Mean-field theory and entanglement in the XY model on a triangle

Each site has a spin ½ with Pauli matrices X, Y, Z, and a string is a product of these. Is the lowest energy of a product of single-site states also a lower bound on the lowest eigenvalue E₀?
  (a) H = −2X₁X₂ − 2X₁X₃ − 2X₂X₃ − Y₁Y₂ − Y₁Y₃ − Y₂Y₃
  (b) H = −X₁X₂ − X₁X₃ − X₂X₃ − Y₁Y₂ − Y₁Y₃ − Y₂Y₃
  (c) H = −2X₁X₂ − X₁X₃ − X₂X₃ − 4Y₁Y₂ − Y₁Y₃ − Y₂Y₃

Bounds are rounded outwards (lower ones down, upper ones up). Percentages come from the rounded numbers as printed.

(a) Such a product, with Bloch vectors (xᵢ, yᵢ, zᵢ), has the energy E = −2x₁x₂ − 2x₁x₃ − 2x₂x₃ − y₁y₂ − y₁y₃ − y₂y₃. Each vector has length at most 1, so with one Lagrange multiplier for each site,
  L = 4(x₁² + y₁²) + 4(x₂² + y₂²) + 4(x₃² + y₃²) ≤ 12,
and completing the squares gives
  2E + L = (2x₁ − x₂ − x₃)² + 3(x₂ − x₃)² + (1/4)(4y₁ − y₂ − y₃)² + (5/12)(3y₂ − y₃)² + (10/3)y₃².
So every product of single-site states, and every mixture of them, has E ≥ −6.

Now allow entanglement, and take the state (unnormalized, with Z = 1 on ↑):
  2|↑↑↓⟩ + 2|↑↓↑⟩ + 2|↓↑↑⟩ + |↓↓↓⟩ on sites 1, 2 and 3, with ⟨X₁X₂⟩ = ⟨X₁X₃⟩ = ⟨X₂X₃⟩ = 12/13, ⟨Y₁Y₂⟩ = ⟨Y₁Y₃⟩ = ⟨Y₂Y₃⟩ = 4/13
This gives ⟨H⟩ = −2·(12/13) − 2·(12/13) − 2·(12/13) − 4/13 − 4/13 − 4/13 = −84/13 ≤ −6.4615. That is 7.7% deeper than the bound on products. So mean-field theory gives no lower bound, and every ground state is entangled.

On any set of mutually anticommuting strings P, Σ⟨P⟩² ≤ 1, because the operator Σ⟨P⟩P has the mean Σ⟨P⟩² and squares to that same number. These inequalities can be added with weights. The weighted sets
  1 × {X₁X₃, Y₁Y₂}
  1 × {X₂X₃, Y₁Y₃}
  1 × {X₁X₂, Y₂Y₃}
add up to ⟨X₁X₂⟩² + ⟨X₁X₃⟩² + ⟨X₂X₃⟩² + ⟨Y₁Y₂⟩² + ⟨Y₁Y₃⟩² + ⟨Y₂Y₃⟩² ≤ 3. By Cauchy–Schwarz, with each squared coupling divided by its coefficient in that sum,
  ⟨H⟩² ≤ 3·(4 + 4 + 4 + 1 + 1 + 1) = 45,
so all states have ⟨H⟩ ≥ −3√5 ≥ −6.7083.

Hence −6.7083 ≤ E₀ ≤ −6.4615, a gap of 3.8% of the trial energy's depth below the spectrum's mean (at 0). Numerically (uncertified) E₀ ≈ −6.4641, so the lower bound has 99% of the slack.

(b) Here E = −x₁x₂ − x₁x₃ − x₂x₃ − y₁y₂ − y₁y₃ − y₂y₃. With
  L = 2(x₁² + y₁²) + 2(x₂² + y₂²) + 2(x₃² + y₃²) ≤ 6,
we have
  2E + L = (1/2)(2x₁ − x₂ − x₃)² + (3/2)(x₂ − x₃)² + (1/2)(2y₁ − y₂ − y₃)² + (3/2)(y₂ − y₃)².
So every product of single-site states has E ≥ −3.

Now allow entanglement, and take the state:
  |↑↓↓⟩ + |↓↑↓⟩ + |↓↓↑⟩ on sites 1, 2 and 3, with ⟨X₁X₂⟩ = ⟨X₁X₃⟩ = ⟨Y₁Y₂⟩ = ⟨Y₁Y₃⟩ = ⟨X₂X₃⟩ = ⟨Y₂Y₃⟩ = 2/3
This gives ⟨H⟩ = −2/3 − 2/3 − 2/3 − 2/3 − 2/3 − 2/3 = −4. That is 33% deeper than the bound on products, so the ground state is entangled.

The weighted sets
  1 × {X₁X₃, Y₁Y₂}
  1 × {X₂X₃, Y₁Y₃}
  1 × {X₁X₂, Y₂Y₃}
add up to ⟨X₁X₂⟩² + ⟨X₁X₃⟩² + ⟨X₂X₃⟩² + ⟨Y₁Y₂⟩² + ⟨Y₁Y₃⟩² + ⟨Y₂Y₃⟩² ≤ 3. By Cauchy–Schwarz,
  ⟨H⟩² ≤ 3·(1 + 1 + 1 + 1 + 1 + 1) = 18,
so all states have ⟨H⟩ ≥ −3√2 ≥ −4.2427.

Hence −4.2427 ≤ E₀ ≤ −4, a gap of 6.1% of the trial energy's depth below the spectrum's mean (at 0). Numerically E₀ ≈ −4.0000, so the lower bound has all of the slack.

(c) Here E = −2x₁x₂ − x₁x₃ − x₂x₃ − 4y₁y₂ − y₁y₃ − y₂y₃. With
  L = 5(x₁² + y₁²) + 5(x₂² + y₂²) + 2(x₃² + y₃²) ≤ 12,
we have
  2E + L = (1/2)(−x₁ − x₂ + 2x₃)² + (1/18)(9x₁ − 5x₂)² + (28/9)x₂² + (1/2)(−y₁ − y₂ + 2y₃)² + (9/2)(y₁ − y₂)².
So every product of single-site states has E ≥ −6.

Now allow entanglement, and take the state:
  3|↑↑↓⟩ + 5|↑↓↑⟩ + 2|↑↓↓⟩ + 5|↓↑↑⟩ + 2|↓↑↓⟩ + |↓↓↑⟩ − |↓↓↓⟩ on sites 1, 2 and 3, with ⟨X₁X₂⟩ = 52/69, ⟨X₁X₃⟩ = ⟨X₂X₃⟩ = 8/23, ⟨Y₁Y₂⟩ = 64/69, ⟨Y₁Y₃⟩ = ⟨Y₂Y₃⟩ = 44/69
This gives ⟨H⟩ = −2·(52/69) − 8/23 − 8/23 − 4·(64/69) − 44/69 − 44/69 = −496/69 ≤ −7.1884. That is 20% deeper than the bound on products, so the ground state is entangled.

The weighted sets
  3 × {X₁X₃, Y₁Y₂}
  3 × {X₂X₃, Y₁Y₂}
  2 × {X₁X₂, Y₁Y₃}
  2 × {X₁X₂, Y₂Y₃}
add up to 4⟨X₁X₂⟩² + 3⟨X₁X₃⟩² + 3⟨X₂X₃⟩² + 6⟨Y₁Y₂⟩² + 2⟨Y₁Y₃⟩² + 2⟨Y₂Y₃⟩² ≤ 10. By Cauchy–Schwarz,
  ⟨H⟩² ≤ 10·(4/4 + 1/3 + 1/3 + 16/6 + 1/2 + 1/2) = 160/3,
so all states have ⟨H⟩ ≥ −4√30/3 ≥ −7.3030.

Hence −7.3030 ≤ E₀ ≤ −7.1884, a gap of 1.6% of the trial energy's depth below the spectrum's mean (at 0). Numerically E₀ ≈ −7.2034, so the lower bound has 87% of the slack.